Closed-form bounds for a C₁₄H₁₂ hydrocarbon with two hexagons in the Hubbard model

The molecule is C₁₄H₁₂, with the SMILES C=CC1=C2C(=C)C=CC(=C)C2=CC=C1. Its 14 carbons, numbered in that order, have one π orbital each, and the 15 bonds are 1–2–3–4–5–6, 7–8–9–10, 11–12–13–14, 3–14, 4–11, 5–7 and 9–11. The Hamiltonian is H = −t Σ hᵢⱼ + U Σ nᵢ↑nᵢ↓, where hᵢⱼ = Σσ (c†ᵢσ cⱼσ + h.c.) hops along a bond. Here t = 1 and U = 6, so energies are in units of t.

We bracket E₀, the lowest energy of this finite lattice model with 14 π electrons, from the bond graph and its spectrum. Working figures are rounded, while bounds come from interval arithmetic.

Bounds are rounded outwards (lower ones down, upper ones up), and working figures to the nearest. Gaps and percentages come from the printed bounds.

The graph is bipartite, with the seven atoms 1, 3, 5, 8, 10, 11 and 13 on one sublattice and seven on the other, so by Lieb's theorem the ground state has spin 0. Its adjacency matrix A has no zero eigenvalues, and the eigenvalues are ±x, where y = x² solves y⁷ − 15y⁶ + 84y⁵ − 225y⁴ + 303y³ − 196y² + 52y − 4 = 0. So x = 2.43761, 1.82667, 1.61803, 1.26286, 1, 0.61803 and 0.35567. Dropping the repulsion gives E₀ ≥ −2Σx ≥ −18.238.

At half filling the repulsion equals 3Σ(nᵢ − 1)². Give each atom all of its repulsion and half of each hop. Its d neighbours act as one orbital with hopping √d/2, so that star's lowest energy is 1.5 − √(2.25 + d). With three of degree 1, six of degree 2 and five of degree 3, E₀ ≥ −3×0.3028 − 6×0.5616 − 5×0.7913 = −8.2345.

Langer and Mattis's bound splits H − 21 by spin, into two copies of Tσ + 1.5Σsᵢ(nᵢσ − ½), where Tσ is one spin's hopping and sᵢ = 2nᵢ,−σ − 1 = ±1 is conserved. With s the diagonal matrix of those signs, each is at least −½tr√(A² + 2.25 − 1.5(As + sA)). Changing sign on one sublattice reverses only the last term, so by concavity it can be dropped:
E₀ ≥ 21 − tr√(A² + 2.25) ≈ 21 − 2(2.8622 + 2.3636 + 2.2064 + 1.9608 + 1.8028 + 1.6223 + 1.5416) = −7.7194, and the certified bound is E₀ ≥ −7.720.

For upper bounds, let the two spins fill the negative levels of −A with opposite staggered potentials ±Δ. At Δ = 2.7, with ω = √(x² + Δ²), each eigenvalue ±x contributes −x²/ω to the hopping energy and Δ/ω to the total staggered moment.

x | eigenvalues | ω | x²/ω | Δ/ω
2.43761 | 2 | 3.63757 | 1.63349 | 0.74225
1.82667 | 2 | 3.25987 | 1.02358 | 0.82825
1.61803 | 2 | 3.14770 | 0.83173 | 0.85777
1.26286 | 2 | 2.98074 | 0.53504 | 0.90582
1.00000 | 2 | 2.87924 | 0.34731 | 0.93775
0.61803 | 2 | 2.76983 | 0.13790 | 0.97479
0.35567 | 2 | 2.72333 | 0.04645 | 0.99143

The hopping energy is −9.11100, and the moment per atom is m = 0.891151. Each atom's double occupancy is (1 − mᵢ²)/4, and uneven moments only lower the total, so this spin-density wave's repulsion is at most 21(1 − m²) ≈ 4.32285, and E₀ ≤ −4.788. A self-consistent unrestricted determinant reaches −4.815, with |n↑ − n↓| = 0.95 (6, 10), 0.94 (1), 0.89 (2, 7, 8, 12, 13, 14), 0.85 (4) and 0.84 (3, 5, 9, 11) on the atoms in brackets.

A product of singlets puts the six-electron ground state on the hexagon {3, 4, 11, 12, 13, 14} (at most −2.6485) and the two-electron one on 1–2, 5–6, 7–8 and 9–10 (3 − √13 = −0.6056 each). The other five bonds average to zero, so E₀ ≤ −5.070.

With the product of singlets, −7.720 ≤ E₀ ≤ −5.070, a gap of 52% of that state's binding energy from separate atoms. Redoing the closed-form constructions at other U, with Δ retuned (to 0, the free determinant, for U ≤ 1), gives:

U | E₀ ≥ | ≤ spin-density wave | ≤ product of singlets | gap to the best of these
0.5 | −16.608 | −16.487 | −14.337 | 0.73%
1 | −15.202 | −14.737 | −12.847 | 3.2%
2 | −12.922 | −11.264 | −10.353 | 15%
4 | −9.763 | −6.846 | −6.982 | 40%
8 | −6.321 | −3.657 | −3.936 | 61%
16 | −3.555 | −1.862 | −2.045 | 74%